A one-dimensional cluster A₂BC with contact forces

The real line holds two bosons A of mass 4, one particle B of mass 2 and one particle C of mass 1. H = Σpᵢ²/2mᵢ + Σgᵢⱼδ(xᵢ − xⱼ) over six pairs (ħ = 1), where g(AA) = −4, g(AB) = −3, g(AC) = −1 and g(BC) = 1. Is A₂BC stable, and where is the bottom E of its spectrum?

Decimal bounds, including those on the margin of stability, are rounded outwards (lower ones down, upper ones up). Percentages come from the printed bounds.

A pair of reduced mass μ has the cusp exp(−κ|x|), with κ = −μg: κ(AA) = 4 × 2 = 8, κ(AB) = 3 × 4/3 = 4, κ(AC) = 1 × 4/5 = 4/5 and κ(BC) = −1 × 2/3 = −2/3. So A₂ is bound at −½ × 8 × 4 = −16, AB is bound at −½ × 4 × 3 = −6 and AC is bound at −½ × 4/5 × 1 = −2/5.

Hall–Post: the internal kinetic energy is the sum of the pairs' relative ones with weights (mᵢ + mⱼ)/11, and each weight divides that pair's energy. Dropping the BC repulsion leaves E ≥ −16/(8/11) − 2 × 6/(6/11) − 2 × (2/5)/(5/11) = −1144/25 = −45.7600.

Barta: E is at least the least Hψ/ψ of any positive ψ. The product ψ of the six cusps cancels every δ, and decays in each gap at the rate a = Σκ of the pairs spanning it. With vᵢ = −∂ᵢ ln ψ/mᵢ, the six orderings up to reflection have
ordering | a | v | Hψ/ψ = −Σ½mv² | probability
AABC | 64/5, 48/5, 14/15 | −16/5, 4/5, 13/3, 14/15 | −512/25 − 32/25 − 169/9 − 98/225 = −3073/75 | 0.2892
AACB | 64/5, 48/5, 22/3 | −16/5, 4/5, 34/15, 11/3 | −512/25 − 32/25 − 578/225 − 121/9 = −2833/75 | 0.0368
ABAC | 64/5, 182/15, 14/15 | −16/5, 1/3, 14/5, 14/15 | −512/25 − 1/9 − 392/25 − 98/225 = −2753/75 | 0.2288
ABCA | 64/5, 182/15, 64/5 | −16/5, 1/3, −2/3, 16/5 | −512/25 − 1/9 − 2/9 − 512/25 = −3097/75 | 0.0167
ACAB | 64/5, 182/15, 22/3 | −16/5, 2/3, 6/5, 11/3 | −512/25 − 2/9 − 72/25 − 121/9 = −2777/75 | 0.0291
BAAC | 22/3, 182/15, 14/15 | −11/3, −6/5, 14/5, 14/15 | −121/9 − 72/25 − 392/25 − 98/225 = −811/25 | 0.3994
The least value, in ABCA, proves E ≥ −3097/75 ≥ −41.2934. The probabilities go as 1/Πa, and averaging with their unrounded values gives E ≤ −36.3616.

The v need not be a gradient. Squaring ∂ᵢ + mᵢvᵢ proves E ≥ −max Σ½mv² whenever the separation speeds of two neighbours, before and after their exchange, add up to at least −2g: 8 for AA, 6 for AB, 2 for AC and −2 for BC. The optimum rounds to this, with v reversed and negated in mirror images.
ordering | v | Σ½mv²
AABC | −3.09, 0.91, 3.93, 0.84 | 36.5501
AACB | −3.17, 0.83, 2.4, 3.49 | 36.5357
ABAC | −3.11, −0.09, 2.89, 1.09 | 36.65055
ABCA | −2.98, 0.24, −0.76, 3.04 | 36.5904
ACAB | −3.12, 0.62, 1.05, 3.83 | 36.5349
BAAC | −4.1, −1.12, 2.88, 1.14 | 36.5574
In BAAC, for instance, BA has 2.98 + 3.02 = 6 with ABAC, AA has 2 × 4 = 8 and AC has −1.74 + 3.74 = 2 with BACA. Hence E ≥ −36.65055.

For an upper bound, let the rate in a gap depend freely on the two groups that it separates: a = 12.5 for A–ABC, 7.9 for B–A₂C, 1 for C–A₂B, 9.1 for A₂–BC and 12.4 for AB–AC.
ordering | probability | v | Σ½mv² | contacts Σga
AABC | 0.3151 | −3.125, 0.85, 4.05, 1 | 37.88 | −50 − 27.3 + 1 = −76.3
AACB | 0.0399 | −3.125, 0.85, 1.2, 3.95 | 37.30 | −50 − 9.1 + 7.9 = −51.2
ABAC | 0.2313 | −3.125, 0.05, 2.85, 1 | 36.28 | −37.5 − 37.2 − 1 = −75.7
ABCA | 0.0185 | −3.125, 0.05, −0.1, 3.125 | 39.07 | −37.5 + 12.4 − 12.5 = −37.6
ACAB | 0.0293 | −3.125, 0.1, 1.125, 3.95 | 37.67 | −12.5 − 12.4 − 23.7 = −48.6
BAAC | 0.3659 | −3.95, −1.125, 2.85, 1 | 34.88 | −23.7 − 49.6 − 1 = −74.3
The unrounded entries give E ≤ −36.4974, and sums of 3, 8 and 24 such functions, with identical particles told apart and then symmetrized, give −36.5195, −36.5345 and −36.5358 (0.97 s).

Against E ≤ −36.5358, relative gaps are 25% for Hall–Post, 13% for Barta and 0.11% for the unrounded v, whose bound is −36.5754 (20 ms). Dropping the BC repulsion lowers that to −37.663. Uncertified, the optimum's multipliers (and the trial state) give probability 0.347 (0.356) to BAAC, 0.332 (0.324) to AABC and 0.229 (0.231) to ABAC, the trial state's three likeliest orderings, while ⟨δ⟩ is 9.01 (9.01) for AA, 5.98 (5.98) for AB, 1.02 (0.99) for AC and 0.79 (0.83) for BC.

The same bound on the fragments gives thresholds of −36 for C + A₂B, at least −17.6077 for B + A₂C, −16 for A₂ + BC, −32/5 for AB + AC and at least −6.0185 for A + ABC. So A₂BC is stable, by at least 0.5358 and at most 0.5754, against C + A₂B.